A sum of squares for a multi-spin Ising model in a transverse field on an infinite chain of corner-sharing squares

Each site has a spin ½ with Pauli matrices X, Y, Z, and a string is a product of these. H is the sum of h over all shifts of the site numbers by multiples of 3. Enclose the ground-state energy per cell, e₀, for
  (a) h = −3Z₁Z₂Z₃Z₄ − 2X₁ − 2X₂ − 2X₃
  (b) h = −4Z₁Z₂Z₃Z₄ − 5X₁ − 5X₂ − 5X₃
  (c) h = 2Z₁Z₂Z₃Z₄ − X₁ − X₂ − X₃

Bounds are rounded outwards (lower ones down, upper ones up). Unless stated otherwise, percentages come from the rounded numbers as printed.

(a) Giving each term its own lowest eigenvalue, e₀ ≥ −9. The aim is to write the energy as a constant plus squares A†A, whose means cannot be negative. H is unchanged by shifts. Average the ground state over them, and write ≃ between operators that then have equal means. In A†A, two strings with real coefficients leave a cross term only if they commute, and a relative factor i reverses that. Take
  A₁ = X₁ − X₂
    A₁² = 2 − 2X₁X₂
  A₂ = 3 − 6Z₁Z₂Z₃Z₄ + 2iY₁Z₂Z₃Z₄ + 2iZ₁Y₂Z₃Z₄ + 2iZ₁Z₂Y₃Z₄
    A₂†A₂ = 57 − 36Z₁Z₂Z₃Z₄ − 24X₁ − 24X₂ − 24X₃ + 8X₁X₂ + 8X₁X₃ + 8X₂X₃
Let W = 4A₁² + A₂†A₂, and compare it with the energy term by term:
operator | coefficient in W | in 12h
Z₁Z₂Z₃Z₄ | −36 | −36
X₁ | −24 | −24
X₂ | −24 | −24
X₃ | −24 | −24
X₁X₂ | 4·(−2) + 8 = 0 | 0
X₁X₃ | 8 | 0
X₂X₃ | 8 | 0
1 | 4·2 + 57 = 65 | 0
So 12h ≃ W − 65 − 8X₁X₃ − 8X₂X₃. As ⟨W⟩ ≥ 0 and no string's mean exceeds 1 in size, e₀ ≥ (−65 − 8 − 8)/12 = −27/4 = −6.75.

For an upper bound, start from the state with X₁ = X₂ = X₃ = 1, repeated every three sites. With c = cos θ and s = sin θ, U = exp(iθG/2) has U†PU = cP + i·sPG if P anticommutes with G. Apply U, with all its repeats, for
  G = Z₁Y₂Z₃Z₄, c₁ = 12/13, s₁ = 5/13
Only products of the fixed strings have nonzero means in the starting state, so ⟨Z₁Z₂Z₃Z₄⟩ = s₁ = 5/13, ⟨X₁⟩ = c₁² = 144/169, ⟨X₂⟩ = ⟨X₃⟩ = c₁ = 12/13. This gives ⟨h⟩ = −3·(5/13) − 2·(144/169) − 2·(12/13) − 2·(12/13) = −1107/169 ≤ −6.5502.

Hence −6.75 ≤ e₀ ≤ −6.5502, a gap of 3.1% of the trial energy's depth below the spectrum's mean (at 0). A ring of 12 sites gives −6.555 (uncertified). Of the unrounded lower bound's slack in that ring, in shares rounded to add up, the squares in turn hold 24%, 52%, and the leftover terms 24%.

(b) Term by term, e₀ ≥ −19. Average as before. Take
  A₁ = 10 − 2Z₁Z₂Z₃Z₄ − 3X₁ − 3X₂ − 3X₃
    A₁² = 131 − 40Z₁Z₂Z₃Z₄ − 60X₁ − 60X₂ − 60X₃ + 18X₁X₂ + 18X₁X₃ + 18X₂X₃
  A₂ = 2X₄ − 2X₅ + iZ₁Z₂Z₃Y₄
    A₂†A₂ = 9 − 8X₄X₅ − 4Z₁Z₂Z₃Z₄ ≃ 9 − 8X₁X₂ − 4Z₁Z₂Z₃Z₄
Let W = A₁² + 2A₂†A₂:
operator | in W | in 12h
Z₁Z₂Z₃Z₄ | −40 + 2·(−4) = −48 | −48
X₁ | −60 | −60
X₂ | −60 | −60
X₃ | −60 | −60
X₁X₂ | 18 + 2·(−8) = 2 | 0
X₁X₃ | 18 | 0
X₂X₃ | 18 | 0
1 | 131 + 2·9 = 149 | 0
So 12h ≃ W − 149 − 2X₁X₂ − 18X₁X₃ − 18X₂X₃. Thus e₀ ≥ (−149 − 2 − 18 − 18)/12 = −187/12 ≥ −15.5834.

For an upper bound, start from the state with X₁ = X₂ = X₃ = 1, repeated every three sites. Apply U, with all its repeats, for
  G = Z₁Y₂Z₃Z₄, c₁ = 40/41, s₁ = 9/41
Then ⟨Z₁Z₂Z₃Z₄⟩ = s₁ = 9/41, ⟨X₁⟩ = c₁² = 1600/1681, ⟨X₂⟩ = ⟨X₃⟩ = c₁ = 40/41. This gives ⟨h⟩ = −4·(9/41) − 5·(1600/1681) − 5·(40/41) − 5·(40/41) ≤ −15.3932.

Hence −15.5834 ≤ e₀ ≤ −15.3932, a gap of 1.2% of the trial energy's depth below the spectrum's mean (at 0). A ring of 12 sites gives −15.399. The squares hold 49%, 33%, and the leftover terms 18%.

(c) Term by term, e₀ ≥ −5. Average as before. Take
  A₁ = 3 + 6Z₁Z₂Z₃Z₄ − iY₁Z₂Z₃Z₄ − 2iZ₁Y₂Z₃Z₄ − 2iZ₁Z₂Y₃Z₄
    A₁†A₁ = 54 + 36Z₁Z₂Z₃Z₄ − 12X₁ − 24X₂ − 24X₃ + 4X₁X₂ + 4X₁X₃ + 8X₂X₃
  A₂ = 3 − 5X₄ + X₅ + 3iZ₁Z₂Z₃Y₄
    A₂†A₂ = 44 − 30X₄ + 6X₅ − 10X₄X₅ + 30Z₁Z₂Z₃Z₄ ≃ 44 − 30X₁ + 6X₂ − 10X₁X₂ + 30Z₁Z₂Z₃Z₄
Let W = 5A₁†A₁ + 2A₂†A₂:
operator | in W | in 120h
Z₁Z₂Z₃Z₄ | 5·36 + 2·30 = 240 | 240
X₁ | 5·(−12) + 2·(−30) = −120 | −120
X₂ | 5·(−24) + 2·6 = −108 | −120
X₃ | 5·(−24) = −120 | −120
X₁X₂ | 5·4 + 2·(−10) = 0 | 0
X₁X₃ | 5·4 = 20 | 0
X₂X₃ | 5·8 = 40 | 0
1 | 5·54 + 2·44 = 358 | 0
So 120h ≃ W − 358 − 12X₂ − 20X₁X₃ − 40X₂X₃. Thus e₀ ≥ (−358 − 12 − 20 − 40)/120 = −43/12 ≥ −3.5834.

For an upper bound, start from the state with X₁ = X₂ = X₃ = 1, repeated every three sites. Apply U, with all its repeats, for
  G = Z₁Y₂Z₃Z₄, c₁ = 15/17, s₁ = −8/17
Then ⟨Z₁Z₂Z₃Z₄⟩ = s₁ = −8/17, ⟨X₁⟩ = c₁² = 225/289, ⟨X₂⟩ = ⟨X₃⟩ = c₁ = 15/17. This gives ⟨h⟩ = 2·(−8/17) − 225/289 − 15/17 − 15/17 = −1007/289 ≤ −3.4844.

Hence −3.5834 ≤ e₀ ≤ −3.4844, a gap of 2.8% of the trial energy's depth below the spectrum's mean (at 0). A ring of 12 sites gives −3.488. The squares hold 17%, 49%, and the leftover terms 34%.